Freezing one spin at a time: a lower bound for a 12-site piece of the triangular lattice in the Hubbard model

The sites, with one orbital each, lie on a triangular grid:

 1   2
   3   4   5   6
     7   8   9
  10  11
    12

The 21 nearest-neighbour bonds are 1–2–3–4–5–6, 7–8–9, 10–11–12, 1–3, 2–4, 3–7, 4–7, 4–8, 5–8, 5–9, 6–9, 7–10, 7–11, 8–11 and 10–12. The Hamiltonian is H = −t Σ hᵢⱼ + U Σ nᵢ↑nᵢ↓, where hᵢⱼ = Σσ (c†ᵢσ cⱼσ + h.c.) hops along a bond. Here t = −1 and U = 4, so energies are in units of |t|.

We bound E₀, the lowest energy of this finite lattice model with 12 electrons, from below using only 12×12 matrices.

Bounds are rounded outwards (lower ones down, upper ones up), unless marked “about”. Gaps and percentages come from the printed numbers.

The one-electron levels are −2.128 (twice), −1.694, −1 (three times), −0.202 (twice), 0.748, 2.330 (twice) and 3.946, so 12 free electrons close a shell below a gap of 0.798. Minimizing the one-body part and the interaction separately gives about −17.90. From above, the best determinant found, which breaks spin symmetry with |n↑ − n↓| up to 0.80, gives −7.162 and a Lanczos vector of spin 0 over 853,776 determinants gives E₀ ≤ −8.651, a correlation energy of 1.489.

Every multiplet has a state with six electrons of each spin. Write H = H↑ + H↓, where H↑ has the up spins' one-body terms and half of the interaction. The down electrons don't move in H↑ (a Falicov–Kimball model), so its minimum is found by freezing them on six sites, raising those by 2, and filling the lowest six levels. H↓ has the same minimum. There are 924 patterns, in 312 symmetry classes, and all were bounded in interval arithmetic in 0.01 s. These are the lowest eight and the highest two. A bond is cut if just one of its ends holds a frozen electron.

frozen on | equivalent patterns | bonds cut | moving electrons there | energy ≥
{1, 4, 6, 7, 8, 12} | 1 | 15 | 1.29 | −5.3562
{1, 2, 6, 7, 8, 12} | 3 | 15 | 1.27 | −5.1776
{1, 4, 5, 6, 7, 12} | 3 | 14 | 1.35 | −5.0496
{1, 4, 6, 7, 8, 10} | 3 | 14 | 1.33 | −5.0330
{1, 2, 5, 6, 7, 12} | 3 | 14 | 1.21 | −5.0091
{1, 3, 4, 6, 7, 12} | 3 | 12 | 1.44 | −4.9798
{1, 3, 4, 6, 8, 12} | 3 | 14 | 1.46 | −4.9776
{1, 2, 6, 7, 8, 10} | 3 | 14 | 1.31 | −4.9656
{1, 2, 3, 4, 5, 7} | 3 | 7 | 1.65 | −4.1595
{2, 3, 4, 5, 7, 11} | 3 | 11 | 1.49 | −4.0910

With {1, 4, 6, 7, 8, 12} frozen, the filled levels are −1.339 (twice), −1.210, −0.566 and −0.451 (twice), and the next is 1.519. No pattern cuts more than its 15 bonds. Before rounding, the filled levels add up to the table's first energy, so E₀ ≥ 2×(−5.3562) = −10.7124. That closes 78% of the distance from −17.90 to the upper bound and leaves 138% of the correlation energy.

Nothing yet makes the frozen and the moving electrons share one density, as the two spins do at Sᶻ = 0 in any multiplet. Adding Σ wᵢ(nᵢ↑ − nᵢ↓) to H↑ and subtracting it from H↓ leaves H unchanged, and keeps the halves mirror images. A moving electron now pays wᵢ and a frozen one −wᵢ. The table gives mean densities per spin and site for the pattern above, each rounded on its own, and tuned values of w, with w₁ = 0.

equivalent sites | frozen | moving | trial state | w
1, 6, 12 | 1 | 0.18 | 0.50 | 0
2, 9, 10 | 0 | 0.79 | 0.51 | 0.06
3, 5, 11 | 0 | 0.78 | 0.50 | 0.12
4, 7, 8 | 1 | 0.25 | 0.49 | 0

lowest patterns now | bonds cut | filled levels' sum ≥ | Σw over the pattern | energy ≥
{2, 3, 5, 8, 9, 10} | 14 | −4.5275 | 0.42 | −4.9475
{2, 3, 5, 9, 10, 11} | 15 | −4.4044 | 0.54 | −4.9444
{2, 3, 5, 6, 10, 11} | 14 | −4.4640 | 0.48 | −4.9440
{1, 4, 6, 7, 8, 12} | 15 | −4.9357 | 0 | −4.9357
{1, 3, 5, 6, 10, 11} | 13 | −4.5020 | 0.42 | −4.9220
{1, 3, 5, 6, 11, 12} | 12 | −4.5552 | 0.36 | −4.9152

So E₀ ≥ 2×(−4.9475) = −9.8950, and the gap shrinks by 40%, to 84% of the correlation energy. For other U and electron numbers N the same steps give:

U | N | a lowest pattern at w = 0 | bonds cut | E₀ ≥ | with tuned w | E₀ ≤ (determinant)
−4 | 12 | {2, 3, 5, 9, 10, 11} | 15 | −34.713 | −33.938 | −31.869
0.5 | 12 | {1, 4, 6, 7, 8, 12} | 15 | −16.714 | −16.453 | −16.367
2 | 12 | {1, 4, 6, 7, 8, 12} | 15 | −13.738 | −13.007 | −11.814
8 | 12 | {1, 4, 6, 7, 8, 12} | 15 | −6.911 | −6.440 | −3.710
16 | 12 | {1, 4, 6, 7, 8, 12} | 15 | −3.752 | −3.612 | −1.868
4 | 6 | {1, 2, 6} | 5 | −11.209 | −10.250 | −9.152
4 | 8 | {1, 2, 6, 9} | 6 | −12.680 | −11.915 | −10.207
4 | 10 | {1, 2, 3, 6, 12} | 7 | −12.522 | −11.909 | −9.253
4 | 14 | {1, 3, 4, 6, 8, 10, 11} | 15 | −5.541 | −5.329 | −2.933
4 | 16 | {2, 3, 4, 5, 6, 8, 10, 11} | 12 | 0.667 | 0.709 | 2.518
4 | 18 | {2, 3, 4, 5, 7, 8, 9, 10, 11} | 6 | 8.157 | 8.853 | 9.861